The dipole moment μ_z of triplet VN from density matrices under an energy cap

VN has a bond of 1.54 Å, with z pointing from V to N. Ĥ is the Coulomb Hamiltonian of 8 electrons (22 more are frozen) in 8 orbitals: 8σ² 3π⁴ 1δ¹ 9σ¹ of Hartree–Fock (ROHF) in def2-TZVP, and the lowest 3 of the 4 virtual combinations closest to the MINAO space. Its rounded integrals define a finite-basis problem, not the continuum one. Energies are in mEh, with totals counted from E(ROHF) = −997.193 Eh. The spin-averaged Fock levels are 8σ −419 (55% on N), 3π −403 (70% on N), 1δ −151/165, 9σ −119 (94% on V) and 4π 215 (70% on V). Percentages are uncertified weights of orbitals on atoms and, below, of vectors in excitations i → a of the ROHF determinant (only the largest are listed).

ψ is the lowest of 568 ³A₁ states (in C₂v), and A is the dipole moment μ_z, Σqz over all charges q, about the centre of nuclear charge (in D). Operators are projected on these states. Enclose ⟨A⟩ in ψ by semidefinite programs over the 319 elements of the spin-averaged one- and two-electron density matrices, given the electron number N, the spin S and an upper bound U on the energy. Only the mean of S² is imposed, which is weaker than working in the state of largest S_z. Bounds are rounded outwards. Widths are taken from the printed bounds; other table entries, intermediate steps and diagnostics use unrounded values.

The one-electron matrix of A has the rounded eigenvalues −5.41 (×2), −2.89, 1.68 (×2), 1.73 (×2), 4.35, and the frozen electrons add 10.11. Filling the unrounded ones from either end with 5 up spins and 3 down spins gives A₋ = −14 ≤ A ≤ A₊ = 29.1. Shell by shell, ROHF gives 10.107 (frozen electrons) − 2×2.876 (8σ) − 4×3.617 (3π) + 1.729 (1δ) + 4.337 (9σ) ≈ −4.05. Every state has ⟨O†O⟩ ≥ 0 for O ~ aa (D), a†a† (Q) and a†a (G), and ⟨O†O + OO†⟩ ≥ 0 for aaa (T1) and a†aa (T2). For O ~ a†a that keep its spin and spatial symmetry, the eigenstate ψ also obeys 5 Brillouin equations ⟨[Ĥ, O]⟩ = 0 (B) and, being the lowest, stability, ⟨[O†, [Ĥ, O]]⟩ ≥ 0 (St). So ⟨A⟩ lies between the extremes of A over all density matrices that pass these tests and have ⟨Ĥ⟩ ≤ U; no gap is needed. With U = −91.24, from full CI, verified dual solutions give these intervals, whose widths are in units of 1.07, the distance from ROHF's −4.05 to the uncertified true −2.98:
conditions | largest block | seconds | energy ≥ | ⟨A⟩ | width
D and occupations ≤ 2 | 13 | 0.18 | −3364 | [−14.0, 17.2] | 29
DQ | 13 | 0.20 | −1173 | [−10.0, 13.3] | 22
DQG | 18 | 0.43 | −109 | [−4.7, −1.0] | 3.5
DQG + B | 18 | 0.45 | −109 | [−4.2, −1.6] | 2.4
DQG + T1 + T2 | 132 | 7.8 | −98.0 | [−3.9, −1.7] | 2.1
DQG + T1 + T2 + B | 132 | 7.9 | −98.0 | [−3.4, −2.2] | 1.1

B removes 30% of the DQG width. It cannot raise the energy bound, since the relaxed set is closed under orbital rotations. T1 and T2 take the distance from that bound to U from 17.76 to 6.76, for which a square-root law predicts a width of 3.7×√(6.76/17.76) ≈ 2.3; it is 2.2. Keeping occupations between 0 and 2, DQG + B gives [−6.2, −0.6] without D, [−4.5, −0.7] without Q and [−8.0, 12.9] without G.

On states of this N and S, with the squares O†O sorted by O's spin, the DQG certificates read, with rounded multipliers, A + 4.7 ⪰ 0.0660(U − Ĥ) + squares, whose mean in ψ includes 58% from singlet G, 17% from singlet D and 8.5% from triplet D; and −1.0 − A ⪰ 0.0544(U − Ĥ) + squares, whose mean in ψ includes 78% from singlet G, 8.3% from singlet D and 5.3% from triplet G. DQG's extreme one-electron density matrices (uncertified) differ most in:
element | of A | at the minimum | in ψ | at the maximum
1δ (one orbital) | 1.73 | 0.821 | 0.999 | 0.575
9σ | 4.34 | 0.814 | 1.003 | 1.041
3π–4π | 3.08 | −0.076 | 0.029 | 0.124
8σ–9σ | 0.3 | −0.026 | −0.023 | −0.123
The minimum has |⟨[Ĥ, O]⟩| = 160 for the rotation of 3π into 4π, and a violated doublet T2 condition, led by a†(4π) a(4π) a(3π). The maximum has |⟨[Ĥ, O]⟩| = 210 for the rotation of 3π into 4π, and a violated doublet T2 condition, led by a†(1δ) a(4π) a(3π).

Looser caps give these intervals, beside the extremes over genuine states under the same cap:
cap U | all ³A₁ states (uncertified) | DQG | DQG + B | DQG + B + St
none | – | [−14.0, 29.1] | [−11.9, 28.1] | [−9.5, 19.0]
0 (ROHF) | [−6.6, 1.6] | [−9.2, 2.5] | [−8.0, 1.5] | [−7.9, 1.5]
−82.1 (CISD) | [−4.1, −1.8] | [−5.3, −0.5] | [−4.7, −1.3] | [−4.7, −1.3]
−91.24 (full CI) | [−3.023, −2.947] | [−4.7, −1.0] | [−4.2, −1.6] | [−4.2, −1.6]

With no cap, B and St leave 66% of DQG's interval, and B alone 93%. The ROHF value, −4.05, is first excluded by DQG + T1 + T2, and DQG + T1 + T2 + B proves that correlation in this space raises ⟨A⟩ by 0.6 to 1.9 D. ⟨A⟩ is negative, as DQG is the first to prove, so that the N end is the negative one.